A characteristic polynomial for the quantum dimer model on a graph of eight sites and twelve bonds

The bonds ⟨ij⟩ are 1–2, 1–3, 2–4, 2–5, 3–4, 3–6, 3–7, 4–7, 5–6, 5–8, 6–7, 7–8. The states are the coverings of all sites by disjoint bonds. Each way of re-pairing two dimers has amplitude −t, and adds v to the energy of the covering that allows it. Enclose the lowest eigenvalue E₀ for
  (a) t = 1; v = 5
  (b) t = 3; v = −1
  (c) t = 1; v = 3
  (d) t = 1; v = −4

Bounds are rounded outwards (lower ones down, upper ones up). Percentages come from the rounded numbers as printed.

(a) No off-diagonal element is positive, so by Perron–Frobenius some ground state is nonnegative and has every symmetry. Up to the site permutation (1 8)(2 5)(3 7)(4 6), the amplitudes (with their weights) are ψ₁ on [1–2 3–4 5–6 7–8] (2), ψ₂ on [1–2 3–4 5–8 6–7] (1), ψ₃ on [1–2 3–6 4–7 5–8] (1), ψ₄ on [1–3 2–4 5–6 7–8] (1). The weight w counts the configurations that share an amplitude. H is symmetric for the squared norm Σ wψ², and ⟨H⟩ = Σ wψ(Hψ)/Σ wψ². On the amplitudes, H acts as
  (Hψ)₁ = 10ψ₁ − ψ₂ − ψ₄
  (Hψ)₂ = −2ψ₁ + 15ψ₂ − ψ₃
  (Hψ)₃ = −ψ₂ + 5ψ₃
  (Hψ)₄ = −2ψ₁ + 10ψ₄
The sums of the principal minors, size by size, are 10 + 15 + 5 + 10 = 40; 148 + 50 + 98 + 74 + 150 + 50 = 570; 730 + 1450 + 490 + 740 = 3410; 7152. So q(x) = det(x − H) = x⁴ − 40x³ + 570x² − 3410x + 7152.

Expand about a whole number just below the spectrum: q(4 + u) = u⁴ − 24u³ + 186u² − 514u + 328. The roots u are real because H is Hermitian, and positive because the signs alternate. With cₖ the coefficient of uᵏ, Σ 1/u = −c₁/c₀ and Σ 1/u² = (c₁² − 2c₀c₂)/c₀², and each sum exceeds the term of the lowest root. Σ 1/u = 257/164 gives E₀ ≥ 4.6381 (Newton's step), and Σ 1/u² = (514² − 2·328·186)/328² gives E₀ ≥ 4 + 328/√142180 ≥ 4.8698. The quotient of the sums is a weighted mean of the roots, so E₀ ≤ 4 + 514·328/142180 ≤ 5.1858. The trial state ψ = (0, 1, 10, 0) has Hψ = (−1, 5, 49, 0) and ⟨H⟩ = (5 + 490)/(1 + 100) = 495/101 ≤ 4.9010.

Hence 4.8698 ≤ E₀ ≤ 4.9010, a gap of 32% of the trial energy's depth below the best unsymmetrized configuration (at 5). Numerically (uncertified) E₀ ≈ 4.8967, so the lower bound has 86% of the slack.

(b) Now
  (Hψ)₁ = −2ψ₁ − 3ψ₂ − 3ψ₄
  (Hψ)₂ = −6ψ₁ − 3ψ₂ − 3ψ₃
  (Hψ)₃ = −3ψ₂ − ψ₃
  (Hψ)₄ = −6ψ₁ − 2ψ₄
The minors add to −2 − 3 − 1 − 2 = −8; −12 + 2 − 14 − 6 + 6 + 2 = −22; 30 + 78 + 14 + 12 = 134; 48. So q(x) = x⁴ + 8x³ − 22x² − 134x + 48.

Now q(−9 + u) = u⁴ − 28u³ + 248u² − 710u + 201. Σ 1/u = 710/201 gives E₀ ≥ −8.7170, and Σ 1/u² = (710² − 2·201·248)/201² gives E₀ ≥ −9 + 201/√404404 ≥ −8.6840. Their quotient gives E₀ ≤ −9 + 710·201/404404 ≤ −8.6471. The trial state ψ = (6, 8, 3, 5) has Hψ = (−51, −69, −27, −46) and ⟨H⟩ = (−612 − 552 − 81 − 230)/(72 + 64 + 9 + 25) = −295/34 ≤ −8.6764.

Hence −8.6840 ≤ E₀ ≤ −8.6764, a gap of 0.13% of the trial energy's depth below the best unsymmetrized configuration (at −3). Numerically E₀ ≈ −8.68305, so the upper bound has 88% of the slack.

(c) Now
  (Hψ)₁ = 6ψ₁ − ψ₂ − ψ₄
  (Hψ)₂ = −2ψ₁ + 9ψ₂ − ψ₃
  (Hψ)₃ = −ψ₂ + 3ψ₃
  (Hψ)₄ = −2ψ₁ + 6ψ₄
The minors add to 6 + 9 + 3 + 6 = 24; 52 + 18 + 34 + 26 + 54 + 18 = 202; 150 + 294 + 102 + 156 = 702; 848. So q(x) = x⁴ − 24x³ + 202x² − 702x + 848.

Now q(2 + u) = u⁴ − 16u³ + 82u² − 150u + 76. Σ 1/u = 75/38 gives E₀ ≥ 2.5066, and Σ 1/u² = (150² − 2·76·82)/76² gives E₀ ≥ 2 + 76/√10036 ≥ 2.7586. Their quotient gives E₀ ≤ 2 + 150·76/10036 ≤ 3.1360. The trial state ψ = (1, 2, 12, 1) has Hψ = (3, 4, 34, 4) and ⟨H⟩ = (6 + 8 + 408 + 4)/(2 + 4 + 144 + 1) = 426/151 ≤ 2.8212.

Hence 2.7586 ≤ E₀ ≤ 2.8212, a gap of 35% of the trial energy's depth below the best unsymmetrized configuration (at 3). Numerically E₀ ≈ 2.8149, so the lower bound has 90% of the slack.

(d) Now
  (Hψ)₁ = −8ψ₁ − ψ₂ − ψ₄
  (Hψ)₂ = −2ψ₁ − 12ψ₂ − ψ₃
  (Hψ)₃ = −ψ₂ − 4ψ₃
  (Hψ)₄ = −2ψ₁ − 8ψ₄
The minors add to −8 − 12 − 4 − 8 = −32; 94 + 32 + 62 + 47 + 96 + 32 = 363; −368 − 728 − 248 − 376 = −1720; 2850. So q(x) = x⁴ + 32x³ + 363x² + 1720x + 2850.

Now q(−13 + u) = u⁴ − 20u³ + 129u² − 282u + 94. Σ 1/u = 3 gives E₀ ≥ −12.6667, and Σ 1/u² = (282² − 2·94·129)/94² gives E₀ ≥ −13 + 94/√55272 ≥ −12.6002. Their quotient gives E₀ ≤ −13 + 282·94/55272 ≤ −12.5204. The trial state ψ = (2, 8, 1, 1) has Hψ = (−25, −101, −12, −12) and ⟨H⟩ = (−100 − 808 − 12 − 12)/(8 + 64 + 1 + 1) = −466/37 ≤ −12.5945.

Hence −12.6002 ≤ E₀ ≤ −12.5945, a gap of 0.96% of the trial energy's depth below the best unsymmetrized configuration (at −12). Numerically E₀ ≈ −12.59688, so the lower bound has 58% of the slack.